Eight impenetrable particles of unequal masses

Point particles of masses 2, 3, 6, 2, 2, 3, 6 and 3 keep that order in a hard box of length 1. H = −Σ(1/mᵢ)∂ᵢ², and ψ vanishes at every contact, so this is a billiard in an 8-simplex. Bound its ground energy E, in units of π².

Bounds are rounded outwards (lower ones down, upper ones up). Percentages come from the printed bounds.

Equal masses m are free fermions with E = 204/m, and adding mass lowers E, so 34 ≤ E ≤ 102.

Let s₀, …, s₈ be the gaps. Their product φ is positive, and its local energy Hφ/φ, whose minimum is a lower bound (Barta), is 1/(s₀s₁) + 2/(3s₁s₂) + 1/(3s₂s₃) + 1/(s₃s₄) + 1/(s₄s₅) + 2/(3s₅s₆) + 1/(3s₆s₇) + 2/(3s₇s₈). Apply AM–GM with the weights (8, 5, 3, 7, 6, 6, 3, 7)/45. The resulting monomial is least at s = (8, 13, 8, 10, 13, 12, 9, 10, 7)/90, so π²E ≥ 8×45³/(7⁷·8¹⁶·9⁹·10²⁰·12¹⁸·13²⁶·14⁷·15⁵·16⁸·18¹²·21⁷)^(1/45), or E ≥ 43.83.

Dropping the kinetic energy of every (k + 1)-th particle turns it into a wall that may stand anywhere. A block between walls costs e/length², and by Hölder the blocks together cost at least (Σ∛e)³. Unequal blocks are triangles and tetrahedra, certified by finite elements. Their e and all cube roots are rounded down.

k | frozen particles | blocks' masses and e | cost
1 | 1, 3, 5, 7 | (3) 1/3; (2) 1/2; (3) 1/3; (3) 1/3 | (0.693 + 0.793 + 0.693 + 0.693)³ ≥ 23.68
1 | 2, 4, 6, 8 | (2) 1/2; (6) 1/6; (2) 1/2; (6) 1/6 | (0.793 + 0.550 + 0.793 + 0.550)³ ≥ 19.37
2 | 1, 4, 7 | (3, 6) 1.214; (2, 3) 2.062; (3) 1/3 | (1.066 + 1.272 + 0.693)³ ≥ 27.84
2 | 2, 5, 8 | (2) 1/2; (6, 2) 1.555; (3, 6) 1.214 | (0.793 + 1.158 + 1.066)³ ≥ 27.46
2 | 3, 6 | (2, 3) 2.062; (2, 2) 5/2; (6, 3) 1.214 | (1.272 + 1.357 + 1.066)³ ≥ 50.44
3 | 1, 5 | (3, 6, 2) 4.622; (3, 6, 3) 3.907 | (1.665 + 1.575)³ ≥ 34.01
3 | 2, 6 | (2) 1/2; (6, 2, 2) 5.063; (6, 3) 1.214 | (0.793 + 1.717 + 1.066)³ ≥ 45.72
3 | 3, 7 | (2, 3) 2.062; (2, 2, 3) 6.125; (3) 1/3 | (1.272 + 1.829 + 0.693)³ ≥ 54.61
3 | 4, 8 | (2, 3, 6) 4.415; (2, 3, 6) 4.415 | (1.640 + 1.640)³ ≥ 35.28

Each particle moves in k of its k + 1 rows, so E ≥ 23.68 + 19.37 ≥ 43.05, E ≥ (27.84 + 27.46 + 50.44)/2 ≥ 52.87 and E ≥ (34.01 + 45.72 + 54.61 + 35.28)/3 ≥ 56.54. From above, try Πsᵃ, with a power a for each gap.

gap | adjacent Σ1/m | a | Σ(1/m)/(2a − 1) | mean s
s₀ | 1/2 | 5/4 | 1/3 | 3.5/34 = 0.103
s₁ | 1/2 + 1/3 = 5/6 | 3/2 | 5/12 | 4/34 = 0.118
s₂ | 1/3 + 1/6 = 1/2 | 5/4 | 1/3 | 3.5/34 = 0.103
s₃ | 1/6 + 1/2 = 2/3 | 3/2 | 1/3 | 4/34 = 0.118
s₄ | 1/2 + 1/2 = 1 | 7/4 | 2/5 | 4.5/34 = 0.132
s₅ | 1/2 + 1/3 = 5/6 | 3/2 | 5/12 | 4/34 = 0.118
s₆ | 1/3 + 1/6 = 1/2 | 5/4 | 1/3 | 3.5/34 = 0.103
s₇ | 1/6 + 1/3 = 1/2 | 5/4 | 1/3 | 3.5/34 = 0.103
s₈ | 1/3 | 5/4 | 2/9 | 3.5/34 = 0.103

With Σ(2a + 1) = 34 and the fourth column's sum, Dirichlet's integral gives π²E ≤ 33×32×(281/90)/4. A polynomial factor improves on it:

degree | terms | E ≤ | excess over 56.54 | time
0 | 1 | 83.52 | 48% | 4 ms
1 | 9 | 82.84 | 47% | 5 ms
2 | 45 | 76.24 | 35% | 7 ms
3 | 165 | 74.77 | 32% | 40 ms

So 56.54 ≤ E ≤ 74.77, where the lower bound is that of k = 3. The last trial state has the mean gaps (0.103, 0.122, 0.105, 0.116, 0.133, 0.124, 0.104, 0.103, 0.090).